The magnetization curve of the spin-½ Heisenberg chain of linear tetramers

Each cell n ∈ ℤ has spins aₙ, bₙ, cₙ and dₙ of length ½ (ħ = 1), and

H = H₀ − h Sᶻ_total, with H₀ = Σₙ [aₙ·bₙ + cₙ·dₙ + 0.25 bₙ·cₙ − dₙ·aₙ₊₁].

Bound M, the ground state's Sᶻ per cell, for h ≥ 0.

Bounds on energies, M and h are rounded outwards (lower ones down, upper ones up). Widths come from the printed bounds.

Let e(h) be the ground-state energy per cell. At h = 0.7, the translates of

K = a₂·b₂ + 0.6 c₁·d₁ + 0.4 c₂·d₂ + 0.25 b₂·c₂ − 0.9 d₁·a₂ − 0.1 d₂·a₃ − 0.7 aᶻ₂ − 0.7 bᶻ₂ − 0.5 cᶻ₁ − 0.2 cᶻ₂ − 0.5 dᶻ₁ − 0.2 dᶻ₂

add up to H. The lowest sectors of K begin at −1.587 for total Sᶻ = −½ (35 states), −1.593 for ½ (35), −1.584 for 3/2 (21) and −1.449 for 5/2 (7). So e(0.7) ≥ −1.593.

Below, L ≤ e comes in the same way from clusters of up to ten spins, with the best added operator that cancels between translates. These are separate certificates, which are not printed, and L(0.7) = −1.57957 improves on the bound from K. A matrix-product state with ⟨H₀⟩ ≤ ε and magnetization m (both rounded safely) gives e ≤ U = ε − hm, rounded up. Reversing all spins shows that M ≥ 0 for h > 0. A ground state at h is a trial state at h′, so (h′ − h)M ≤ U(h) − L(h′), and the best h′ on each side gives the last column. A cluster certificate proves M = 2 for h > 1.141.

h | ε | m | U | L | proved M
0 | −1.57951 | 0 | −1.57951 | −1.57956 | within ±0.00009
0.1 | −1.57951 | 0 | −1.57951 | −1.57956 | 0 to 0.00010
0.2 | −1.57951 | 0 | −1.57951 | −1.57956 | 0 to 0.00012
0.3 | −1.57951 | 0 | −1.57951 | −1.57956 | 0 to 0.00015
0.4 | −1.57951 | 0 | −1.57951 | −1.57956 | 0 to 0.00020
0.5 | −1.57951 | 0 | −1.57951 | −1.57956 | 0 to 0.00030
0.6 | −1.57951 | 0 | −1.57951 | −1.57957 | 0 to 0.00060
0.7 | −1.57951 | 0 | −1.57951 | −1.57957 | 0 to 0.25
0.8 | −1.2071 | 0.4895 | −1.5987 | −1.6038 | 0.19 to 0.77
0.9 | −0.9052 | 0.8457 | −1.6663 | −1.6749 | 0.62 to 1.08
1 | −0.6141 | 1.1521 | −1.7662 | −1.7737 | 0.91 to 1.38
1.1 | −0.1948 | 1.5498 | −1.8995 | −1.9038 | 1.25 to 1.88
1.2 | 0.3125 | 2 | −2.0875 | −2.0875 | 2

The trial energy −1.57951 exceeds L(0.7) by at most 0.00006, so M ≤ 0.00006/(0.7 − h) below 0.7. For 0 < h ≤ 0.525, this keeps M within 0 to 0.00035. The trial state at h = 0 has, averaged over n, ⟨aₙ·bₙ⟩ = −0.719, ⟨cₙ·dₙ⟩ = −0.719, ⟨bₙ·cₙ⟩ = −0.055 and ⟨dₙ·aₙ₊₁⟩ = 0.129.

At h = 0.4, the rows 0 and 0.7 give (−1.57956 + 1.57951)/0.4 ≤ M ≤ (−1.57951 + 1.57957)/0.3. That interval depends on the cluster (a run of sites in the order a₁, b₁, c₁, d₁, a₂, …) as follows.

best of up to three clusters of each length, by the sum of both L | L(0) | L(0.7) | M(0.4) | width, as a part of saturation | time
b₁…b₂ | −1.5873 | −1.621 | 0 to 0.14 | 7.0% | 0.08 s
b₁…c₂ | −1.58041 | −1.599 | 0 to 0.065 | 3.3% | 0.1 s
a₁…c₂ | −1.58002 | −1.5809 | 0 to 0.0047 | 0.24% | 0.2 s
c₁…b₃ | −1.58002 | −1.58043 | 0 to 0.0031 | 0.16% | 0.5 s
b₁…b₃ | −1.57958 | −1.57959 | 0 to 0.00027 | 0.014% | 2 s
first table (up to 10 spins) | −1.57956 | −1.57957 | 0 to 0.00020 | 0.010% | 8 s

The rounded table can't prove an exactly flat plateau, but it limits how wide one can be. A state of magnetization M has ⟨H₀⟩ ≥ L + hM for every row of the first table. To be a ground state it must lie at or below every trial energy, which is possible only between the fields listed here for chosen values of M.

M | ⟨H₀⟩ ≥ | lowest h | highest h
0 | −1.57956 | 0 | (−1.2071 + 1.57956)/0.4895 ≤ 0.77
1 | −0.7737 | (−0.7737 + 0.9052)/(1 − 0.8457) ≥ 0.85 | (−0.6141 + 0.7737)/(1.1521 − 1) ≤ 1.05